Two biased qubits with XX coupling, and one mode with transverse coupling

With Pauli matrices X, Y, Z and an untruncated oscillator a, in units of a's quantum,
H = 0.1(X₁ + X₂) + 0.5(Z₁ + Z₂) + 0.25X₁X₂ + a†a + X₂(a + a†).
Bound the ground energy E from below, by sums of squares and by constraints on the ground state's moments.

Bounds are rounded outwards (lower ones down, upper ones up). Gaps and percentages come from the printed numbers, unless stated otherwise.

H is real. A Ritz state with up to 12 quanta gives E ≤ −1.7228560, which is S ≈ 0.680 below the uncoupled level at −1.043. Dropping the square A†A with A = X₂ + a leaves −1 + 0.1(X₁ + X₂) + 0.5(Z₁ + Z₂) + 0.25X₁X₂, so E ≥ −2.0427, a gap of 0.47 S.

Any other squares A†A may be dropped too, if what remains acts on the qubits alone. Letting A combine a, a† and qubit operators of the same symmetry gives −1.8021, closing 75% of that gap. Further terms in A, the best pair first, with the runners-up in brackets:
Z₁Z₂a and Z₁Z₂a†: −1.7516, 91% closed (in their place, the pair with Z₂a would reach about −1.7533 and that with Y₁Y₂a −1.7781).
iY₂a and iY₂a†: −1.7434, 94% closed (in their place, the pair with Z₁X₂a would reach about −1.7434 and that with X₂a −1.7434).

Pruned and rounded, such a certificate is H = R + Σ Qᵢⱼvᵢ†vⱼ, with Q positive semidefinite and given by its lower triangle:
v = (1, X₂, Z₁X₂, iZ₁Y₂, a, a†, Z₁Z₂a, Z₁Z₂a†),
Q = [0.018; 0, 0.024; −0.027, −0.012, 0.054; 0.018, 0.15, −0.11, 1.03; −0.016, −0.007, 0.032, −0.067, 0.021; 0.016, 0.007, −0.032, 0.067, −0.019, 0.021; −0.021, 0.141, −0.04, 0.926, −0.024, 0.024, 0.926; 0.021, 0.007, −0.04, 0.074, −0.024, 0.024, 0.019, 0.032].
Expanding reproduces H's terms with oscillators, here up to adjoints:
X₂a: −0.007 + 0.007 + 0.926 + 0.074 = 1
a†a: 0.021 + 0.021 + 0.926 + 0.032 = 1
a: −0.016 + 0.016 = 0
iY₂a: 0.04 − 0.04 = 0
Z₁X₂a: 0.032 − 0.032 = 0
iZ₁Y₂a: −0.141 + 0.007 + 0.067 + 0.067 = 0
Z₁Z₂a: −0.021 + 0.021 = 0
a²: −0.019 + 0.019 = 0
Z₁Z₂a²: −0.024 + 0.024 = 0
Z₁Z₂a†a: −2·0.024 + 2·0.024 = 0
What remains is R = −1.179 + 0.1(X₁ + X₂) + 0.524Z₁ + 0.28Z₂ + 0.25X₁X₂ + 0.054Z₁X₂ + 0.252Z₁Z₂, whose lowest eigenvalue gives E ≥ −1.782. This short version closes 82% of the first gap.

Allowing every A that is linear in the oscillator is the same as minimizing ⟨H⟩ over moments of degree 2 with all ⟨A†A⟩ ≥ 0, and gives −1.7427. An eigenstate also has ⟨[H, O]⟩ = 0, which that optimum violates. Of the most violated cases, these four gain most, with shares from unrounded bounds:
[H, Z₁X₂a] = −Z₁ − 0.5iY₁a − 0.2iY₁X₂a − Z₁X₂a + iZ₁Y₂a has the mean −0.071. Imposed alone, it closes 23% of what is left.
[H, X₂a] = −1 − X₂a + iY₂a has the mean 0.062. Imposed alone, it closes 17% of what is left.
[H, iY₁X₂a†a] = i(Y₁a − Y₁a†) − 0.5Z₁a†a + X₁X₂a†a − Y₁Y₂a†a − 0.2Z₁X₂a†a has the mean 0.076. Imposed alone, it closes 11% of what is left.
[H, X₁X₂a²] = −2X₁a − 2X₁X₂a² + i(X₁Y₂a² + Y₁X₂a²) has the mean −0.045. Imposed alone, it closes 2.4% of what is left.
A ground state has ⟨O†[H, O]⟩ ≥ 0 as well, since O cannot lower its energy. One case limits the fourth moment:
O = a²: ⟨2X₂a†²a + 2a†²a²⟩ ≤ 0.

In the table O runs over the products whose commutator fits the degree, and ⟨Oᵢ†[H, Oⱼ]⟩ is a positive matrix.
constraints | moments | lower bound | gap/S | time
degree 2: squares | 51 | −1.7427 | 0.029 | 10 ms
and [H, O] | 51 | −1.7252 | 0.0034 | 10 ms
and O†[H, O] | 51 | −1.7228574* | 2.1e-6 | 60 ms
degree 4: squares alone | 125 | −1.7427 | 0.029 | 50 ms
and O†[H, O] for O = a² | 125 | −1.7244 | 0.0023 | 40 ms
and [H, O] | 125 | −1.72322 | 5.4e-4 | 50 ms
and O†[H, O] | 125 | −1.7228574* | 2.1e-6 | 0.3 s
*Proved, but the solver was too inaccurate to tell whether these constraints give more.
Squares of degree 4 alone gain nothing, as their quartic terms cannot cancel. The solver's residuals are bounded with the ground state's ‖aᵏψ‖ ≤ 1, which follows from taking those powers for O. Maximizing ⟨H⟩ under the last row's constraints gives E ≤ −1.7228548 with no trial state.

With ⟨H⟩ held below the Ritz bound, the sixth row encloses these moments of the equal mixture of ground states:
moment | first row's optimum (uncertified) | proved
⟨X₁⟩ | 0.038 | [0.10, 0.13]
⟨Z₁⟩ | −0.949 | [−0.956, −0.952]
⟨X₂⟩ | −0.444 | [−0.65, −0.59]
⟨Z₂⟩ | −0.413 | [−0.390, −0.383]
⟨X₁X₂⟩ | −0.289 | [−0.282, −0.276]
⟨X₂a⟩ | −0.870 | [−0.851, −0.845]
⟨a²⟩ | 0.870 | [0.845, 0.851]
⟨a†a⟩ | 0.792 | [0.75, 0.77]